The spin of seven strongly repelling electrons on a wheel with 7 spokes

The eight sites have one orbital each, and the 14 bonds are 1–2–…–8, 1–7, 1–8, 2–8, 3–8, 4–8, 5–8 and 6–8. The Hamiltonian is H = −t Σ hᵢⱼ + U Σ nᵢ↑nᵢ↓, where hᵢⱼ = Σσ (c†ᵢσ cⱼσ + h.c.) hops along a bond. Here t = 1, so energies are in units of t.

This finite Hubbard model holds seven electrons, and E(S) is its lowest energy with total spin S. Which spin does the ground state have at large U, and from which U on can that be proved?

Each U that suffices for the proof is rounded up, as are bounds marked ≤. Ratios come from the printed numbers.

The one-electron levels are −3.82843, −1.24698 (twice), 0.44504 (twice), 1.80194 (twice) and 1.82843. The fully polarized state fills the lowest seven, for an energy of −1.8284 at any U. There is one hole, and the product of the matrix elements −t is negative around the loop through sites 1, 2 and 8, so Nagaoka's sign condition fails. Let T be the hopping, P project on states with no doubly occupied site, and Q = 1 − P. At U = ∞ only PTP is left.

S | multiplets in P | in Q | lowest of T | lowest of PTP
1/2 | 112 | 2240 | −12.1997 | −3.17142
3/2 | 112 | 1232 | −10.5077 | −3.04865
5/2 | 48 | 168 | −7.4588 | −2.74537
7/2 | 8 | 0 | −1.8284 | −1.82843

The doublet wins at U = ∞, and since that state feels no repulsion, its energy E* ≈ −3.17142 is an upper bound at every U. For another spin, let γ be the height of PTP above E*, and κ the depth of T below E*, so that Q(H − E*)Q ≥ U − κ. With B = QTP, the Schur complement shows that this spin lies above E* once U > κ + ‖B(PTP − E*)⁻¹B†‖, and more crudely once U > κ + ‖B‖²/γ. For S = 3/2 the crude value is about 7.3363 + 24.993/0.12277. Keeping all of QHQ gives the exact U at which the spin passes E*. Each value is rounded up and verified (1.9 s in all), and covers every larger U. S = 7/2 has no states in Q, and stays above E*.

S | κ | γ | ‖B‖² | U that suffices: crude | with the resolvent | with all of QHQ
3/2 | 7.3363 | 0.12277 | 24.993 | 211 | 206 | 198
5/2 | 4.2874 | 0.42605 | 17.774 | 46.1 | 43.4 | 37.8

So the ground state is a doublet for every U ≥ 198. The crude test asks for 1.07 times that, and the resolvent for 1.04 times. The doublet's own energy is lower at finite U, and an upper bound found at one U holds for all smaller U. Using it in place of E* extends the proof a step at a time.

from U | E(1/2) ≤ | first other spin to reach it | proved down to U
198 | −3.3156 | 3/2 | 90.2
90.2 | −3.4861 | 3/2 | 54.7
54.7 | −3.6864 | 3/2 | 37.2
37.2 | −3.9212 | 3/2 | 26.8
26.8 | −4.1985 | 3/2 | 20
20 | −4.5236 | 3/2 | 15.3
15.3 | −4.8983 | 3/2 | 11.8
11.8 | −5.3408 | 3/2 | 9.09

Together these prove S = 1/2 for all U ≥ 9.09, where we stop. Uncertified values of E(S) − E*, for the spins that depend on U, are:

U | S = 1/2 | S = 3/2 | S = 5/2
5 | −4.162 | −3.395 | −1.975
10 | −2.494 | −1.998 | −1.027
20 | −1.352 | −1.026 | −0.357
50 | −0.562 | −0.354 | 0.102
100 | −0.284 | −0.118 | 0.263
200 | −0.143 | 0.002 | 0.344
500 | −0.057 | 0.074 | 0.393

Other electron numbers N < 8 go the same way.

N | E* | other S | κ | γ | ‖B‖² | U with the resolvent | with all of QHQ
2 | −6.2802 (S = 0) | 1 | −1.2048 | 1.2048 | 0.00 | 0 | 0
3 | −6.8892 (S = 1/2) | 3/2 | −0.5668 | 0.5668 | 0.00 | 0 | 0
4 | −7.2879 (S = 1) | 0 | 2.8629 | 0.4429 | 24.85 | 39.9 | 33.1
4 | the same | 2 | −1.4106 | 1.4106 | 0.00 | 0 | 0
5 | −6.4755 (S = 1/2) | 3/2 | 3.2303 | 0.3029 | 19.50 | 58.3 | 52.2
5 | the same | 5/2 | −1.0432 | 1.0432 | 0.00 | 0 | 0
6 | −5.1575 (S = 0) | 1 | 5.7953 | 0.2258 | 25.60 | 98.2 | 90.8
6 | the same | 2 | 4.1032 | 0.1864 | 19.15 | 103 | 96.8
6 | the same | 3 | −1.5271 | 1.5271 | 0.00 | 0 | 0